The size of the ground state of a sum of two powers, from energies alone

In the continuum in three dimensions, H = −∇² + V(r) (ħ = 1, mass ½), with V(r) = √r − 15/√r. Without its wavefunction, bound the ground state's kinetic energy ⟨T⟩, ⟨r²⟩, ⟨1/r⟩, the probability P of r < 0.4, and the polarizability α, defined by the second-order shift −½αF² under a potential Fz. Each gap is relative to the middle of its interval.

Bounds are rounded outwards (lower ones down, upper ones up), and the least transition energy Δ is rounded down. Gaps and other percentages come from the printed numbers.

Validated node counts give −15.454018 < E < −15.454017 for the ground state, and put the lowest p level above −9.505575. So every dipole transition costs at least Δ = 5.94844. The Thomas–Reiche–Kuhn sum Σ(Eₙ − E)|⟨n|z|0⟩|² = 1 then gives ⟨r²⟩ ≤ 3/Δ ≤ 0.50434 and ⟨T⟩ ≥ 3Δ/4 ≥ 4.4613 (Bertlmann–Martin).

For any f, the ground-state energy E(δ) of H + δf is concave in δ, with slope ⟨f⟩ at 0. So ⟨f⟩ lies between (E(δ) − E)/δ and (E − E(−δ))/δ, which need only lower bounds on E(±δ) and the upper bound on E. A numerical wavefunction was used to choose the size of δ, but any δ gives valid bounds.

For f = T, which changes the mass:
δ | E(δ) above | lower | E(−δ) above | upper | gap
0.1 | −14.9234 | 5.30 | −16.0589 | 6.05 | 13%
0.02 | −15.34250 | 5.57 | −15.56849 | 5.73 | 2.8%
0.004 | −15.431481 | 5.634 | −15.476672 | 5.664 | 0.53%

For f = r², H − δf is unbounded below, which gives no upper bound:
δ | E(δ) above | lower
2 | −14.6403 | 0.406
0.4 | −15.27744 | 0.441
0.08 | −15.417949 | 0.4508

For f = 1/r:
δ | E(δ) above | lower | E(−δ) above | upper | gap
0.2 | −14.98978 | 2.321 | −15.93141 | 2.387 | 2.8%
0.04 | −15.360124 | 2.347 | −15.548437 | 2.361 | 0.59%
0.008 | −15.435197 | 2.3525 | −15.472859 | 2.3553 | 0.12%

For P, f is 1 inside r = 0.4 and 0 outside:
δ | E(δ) above | lower | E(−δ) above | upper | gap
2 | −14.9012 | 0.276 | −16.0856 | 0.316 | 14%
0.4 | −15.337302 | 0.2917 | −15.573886 | 0.2997 | 2.7%
0.08 | −15.430423 | 0.2949 | −15.477738 | 0.2966 | 0.57%

From ⟨T⟩ ≤ 5.664, Heisenberg's inequality gives ⟨r²⟩ ≥ 2.25/⟨T⟩ ≥ 0.39724, and its Coulomb version gives ⟨1/r⟩ ≤ √⟨T⟩ ≤ 2.3800. The first is exact for a Gaussian and the second for an exponential. At the uncertified true values, ⟨T⟩ ≈ 5.6488, ⟨r²⟩ ≈ 0.45342 and ⟨1/r⟩ ≈ 2.3539, these two inequalities miss by 12% and 0.97%, while the sum rule misses ⟨r²⟩ by 11% and ⟨T⟩ by 21%.

Altogether 0.4508 ≤ ⟨r²⟩ ≤ 0.50434. Since α = 2Σ|⟨n|z|0⟩|²/(Eₙ − E), Cauchy–Schwarz with the sum rule gives α ≥ ⟨r²⟩²/4.5 ≥ 0.045 (Kirkwood), and replacing each denominator by Δ gives α ≤ 2⟨r²⟩/(3Δ) ≤ 0.057.

The same steps for other parameters, each with its own small δ:
- V = √r − 0.2/√r has Δ = 0.5012 and 0.3759 ≤ ⟨T⟩ ≤ 0.3975, so 5.660 ≤ ⟨r²⟩ ≤ 5.986, which miss the uncertified 5.8605 by 3.4% and 2.1%. Concavity gives ⟨r²⟩ ≥ 5.844, so 7.58 ≤ α ≤ 7.97.
- V = √r − 1/√r has Δ = 0.65376 and 0.4903 ≤ ⟨T⟩ ≤ 0.5364, so 4.194 ≤ ⟨r²⟩ ≤ 4.589, which miss the uncertified 4.4319 by 5.4% and 3.5%. Concavity gives ⟨r²⟩ ≥ 4.416, so 4.33 ≤ α ≤ 4.68.
- V = √r − 4/√r has Δ = 1.4286 and 1.071 ≤ ⟨T⟩ ≤ 1.277, so 1.761 ≤ ⟨r²⟩ ≤ 2.1, which miss the uncertified 1.9518 by 9.8% and 7.6%. Concavity gives ⟨r²⟩ ≥ 1.942, so 0.838 ≤ α ≤ 0.980.